A quantum Hall bilayer at total filling 4/5 of the n = 2 Landau level, with bare Coulomb repulsion

Spin-polarized electrons, half in each of two infinite planes, are confined to the n = 2 Landau level, at total filling ν = 4/5, with no tunnelling. Lengths are in magnetic lengths ℓ, and energies in e²/ℓ. The pair potential is v(r) = 1/r, with transform v̂(k) = 2π/k. The level's form factor is F = 1 − x + (1/8)x², with x = k². Between the layers it is v_o = v(√(r² + d²)), for separations d = 0.4, 1.5 and 4. We bound ε, the least interaction energy per particle less the uniform mean field, in this projected model.

Bounds are rounded outwards: lower ones and their terms down, and upper ones (the trial states' energies) up. Gaps and percentages come from the printed numbers.

A particle has on average aₘ ≥ 0 partners of relative angular momentum m in its own layer, and bₘ ≥ 0 in the other. The guiding centres Rⱼ have three nonnegative structure factors s = ⟨|Σⱼσⱼ exp(ik·Rⱼ)|²⟩/N, averaged over angles. In s₊, σ = 1 and the mean density's peak is removed; in s₋, σ = ±1 by layer; and in sₓ, σ flips the layer. With [f] = ∫s f exp(−x/2) dx, x = k² and Laguerre's Lₘ(x),

aₘ = 4/5 − 2(−1)ᵐ + ([Lₘ]₊ + [Lₘ]₋)/2, bₘ = 4/5 + ([Lₘ]₊ − [Lₘ]₋)/2, [Lₘ]ₓ = (−1)ᵐ(2 − bₘ).

The last relation holds because swapping a pair's labels is, by the statistics, swapping its positions. Likewise aₘ = 0 for even m. With U_± = F²(v̂ ± v̂_o)/(8π), ε = ε₀ + ([U₊]₊ + [U₋]₋)/2, where ε₀ = −½∫(U₊ + U₋) exp(−x/2) dx = −0.40146, rounded down. Since s ≥ 0, any W ≤ U has [W] ≤ [U], and any Y ≥ 0 has [Y] ≥ 0. A certificate is a W whose moment the constraints bound from below. Interval arithmetic proves each inequality for all x > 0.

d = 0.4.
W₊ = 0.03135L₀ + 0.0197L₂ + 0.00225L₃ + 0.02875L₄ + 0.00245L₅ = 0.0845 − 0.1734x + 0.22345x²/2 − 0.14175x³/6 + 0.041x⁴/24 − 0.00245x⁵/120 ≤ U₊
W₋ = 0.02395L₀ + 0.0148L₂ + 0.00235L₃ + 0.02145L₄ + 0.00215L₅ = 0.0647 − 0.1332x + 0.17205x²/2 − 0.10965x³/6 + 0.0322x⁴/24 − 0.00215x⁵/120 ≤ U₋
Y = 0.0003L₀ + 0.0001L₂ − 0.0001L₃ + 0.0001L₄ − 0.0001L₅ = 0.0003 + 0.0002x − 0.0006x²/2 + 0.0007x³/6 − 0.0004x⁴/24 + 0.0001x⁵/120 ≥ 0

x | 0.5 | 1.2 | 1.3 | 2 | 3.1 | 4 | 6.6 | 6.9
U₊ | 0.1750 | 0.0002 | 0.0028 | 0.0693 | 0.1714 | 0.1812 | 0.0032 | 0.0003
W₊ | 0.0229 | −0.00003 | 0.0008 | 0.0223 | 0.0687 | 0.0829 | 0.0005 | −0.0008
U₋ | 0.0246 | 0.00003 | 0.0006 | 0.0191 | 0.0580 | 0.0688 | 0.0015 | 0.0002
W₋ | 0.0174 | −0.0001 | 0.0005 | 0.0171 | 0.0528 | 0.0638 | 0.0002 | −0.0013
Y | 0.0003 | 0.0003 | 0.0003 | 0.0002 | 0.0002 | 0.0004 | 0.0009 | 0.0010

So [W₊]₊ + [W₋]₋ − [Y]ₓ = 0.2602 − 0.169ν + 0.0077b₀ + 0.005b₂ + 0.0046a₃ + 0.0074b₄ + 0.0046a₅ + 0.0004b₅, and ε ≥ −0.40146 + 0.06250 = −0.33896.

d = 1.5.
W₊ = 0.032L₀ + 0.0195L₂ + 0.0035L₃ + 0.028L₄ + 0.0035L₅ = 0.0865 − 0.179x + 0.233x²/2 − 0.1505x³/6 + 0.0455x⁴/24 − 0.0035x⁵/120 ≤ U₊
W₋ = W₊ ≤ U₋

x | 0.5 | 1.2 | 2 | 3 | 4 | 7 | 9 | 15.3
U₊ | 0.1343 | 0.0001 | 0.0495 | 0.1187 | 0.1312 | 0.0015 | 0.3805 | 14.35
W₊ | 0.0231 | −0.00003 | 0.0232 | 0.0672 | 0.0846 | 0.0001 | 0.3426 | 14.22
U₋ | 0.0652 | 0.0001 | 0.0389 | 0.1023 | 0.1188 | 0.0014 | 0.3721 | 14.27

So [W₊]₊ + [W₋]₋ = 0.29 − 0.173ν + 0.007a₃ + 0.007a₅, and ε ≥ −0.40146 + 0.07580 = −0.32566.

d = 4. Use the same certificate.

So [W₊]₊ + [W₋]₋ = 0.29 − 0.173ν + 0.007a₃ + 0.007a₅, and ε ≥ −0.40146 + 0.07580 = −0.32566.

Upper bounds come from Hartree–Fock states. In a coherent one every electron is in the layers' even superposition, and in a staggered one each layer has its own shifted copy of the pattern.

State | d = 0.4 | d = 1.5 | d = 4
coherent uniform occupation | −0.2713 | −0.2302 | −0.2010
coherent stripes | −0.3079 (period 6.2) | −0.2631 (period 6.3) | −0.2286 (period 6.3)
coherent triangular Wigner crystal | −0.3127 (of holes) | −0.2673 (of holes) | −0.2319 (of holes)
coherent triangular crystal of 2-particle bubbles | −0.3105 (of holes) | −0.2655 (of holes) | −0.2307 (of holes)
coherent triangular crystal of 3-particle bubbles | −0.2987 (of holes) | −0.2562 (of holes) | −0.2239 (of holes)
staggered stripes | −0.2949 (period 10.7) | −0.2872 (period 6.3) | −0.2869 (period 6.2)
staggered triangular Wigner crystal | −0.2740 | −0.2681 | −0.2670
staggered square Wigner crystal | −0.2807 | −0.2718 | −0.2700
staggered square crystal of 2-particle bubbles | −0.2877 | −0.2885 | −0.2886

Optimized lower bounds follow, first from the pair constraints up to a given m, and last with one group of them left out.

Constraints | d = 0.4 | d = 1.5 | d = 4 | Time
s ≥ 0 alone | −0.4015 | −0.4015 | −0.4015 | –
m ≤ 1 | −0.4015 | −0.4015 | −0.4015 | 0.2 s
m ≤ 3 | −0.4015 | −0.4015 | −0.4015 | 0.2 s
m ≤ 5 | −0.3378 | −0.3251 | −0.3249 | 0.3 s
m ≤ 7 | −0.3374 | −0.3248 | −0.3246 | 0.3 s
m ≤ 11 | −0.3365 | −0.3244 | −0.3242 | 0.5 s
m ≤ 15 | −0.3364 | −0.3244 | −0.3241 | 0.6 s
m ≤ 19 | −0.3364 | −0.3244 | −0.3241 | 0.9 s
m ≤ 19 without the statistics' zeros | −0.3369 | −0.3245 | −0.3243 | –
m ≤ 18 without aₘ ≥ 0 | −0.3367 | −0.3272 | −0.3271 | –
m ≤ 19 without bₘ ≥ 0 | −0.3406 | −0.3244 | −0.3241 | –
m ≤ 19 without sₓ ≥ 0 | −0.3364 | −0.3244 | −0.3241 | –

With gaps relative to the best trial energy:
At d = 0.4, −0.3364 ≤ ε ≤ −0.3127 (7.6%).
At d = 1.5, −0.3244 ≤ ε ≤ −0.2885 (12%).
At d = 4, −0.3241 ≤ ε ≤ −0.2886 (12%).

The first amplitudes at the relaxations' optima are uncertified, and 0 means under 0.0005.

m | 0 | 1 | 2 | 3 | 4 | 5 | 6 | 7
pseudopotential Vₘ in a layer | 0.506 | 0.360 | 0.373 | 0.315 | 0.337 | 0.259 | 0.226 | 0.205
d = 0.4, Vₘ across | 0.441 | 0.350 | 0.334 | 0.303 | 0.288 | 0.251 | 0.223 | 0.203
d = 0.4, aₘ | 0 | 1.87 | 0 | 0 | 0 | 0 | 0 | 3.47
d = 0.4, bₘ | 0 | 1.35 | 0 | 2.87 | 0 | 1.66 | 1.52 | 0
d = 1.5, Vₘ across | 0.325 | 0.290 | 0.268 | 0.249 | 0.232 | 0.215 | 0.200 | 0.187
d = 1.5, aₘ | 0 | 1.69 | 0 | 0 | 0 | 0 | 0 | 4.49
d = 1.5, bₘ | 0 | 1.36 | 0.37 | 2.62 | 0 | 1.84 | 0.87 | 0
d = 4, Vₘ across | 0.197 | 0.187 | 0.179 | 0.171 | 0.164 | 0.157 | 0.151 | 0.145
d = 4, aₘ | 0 | 1.72 | 0 | 0 | 0 | 0 | 0 | 4.29
d = 4, bₘ | 0 | 0.47 | 2.37 | 1.19 | 0.71 | 0.45 | 1.78 | 1.04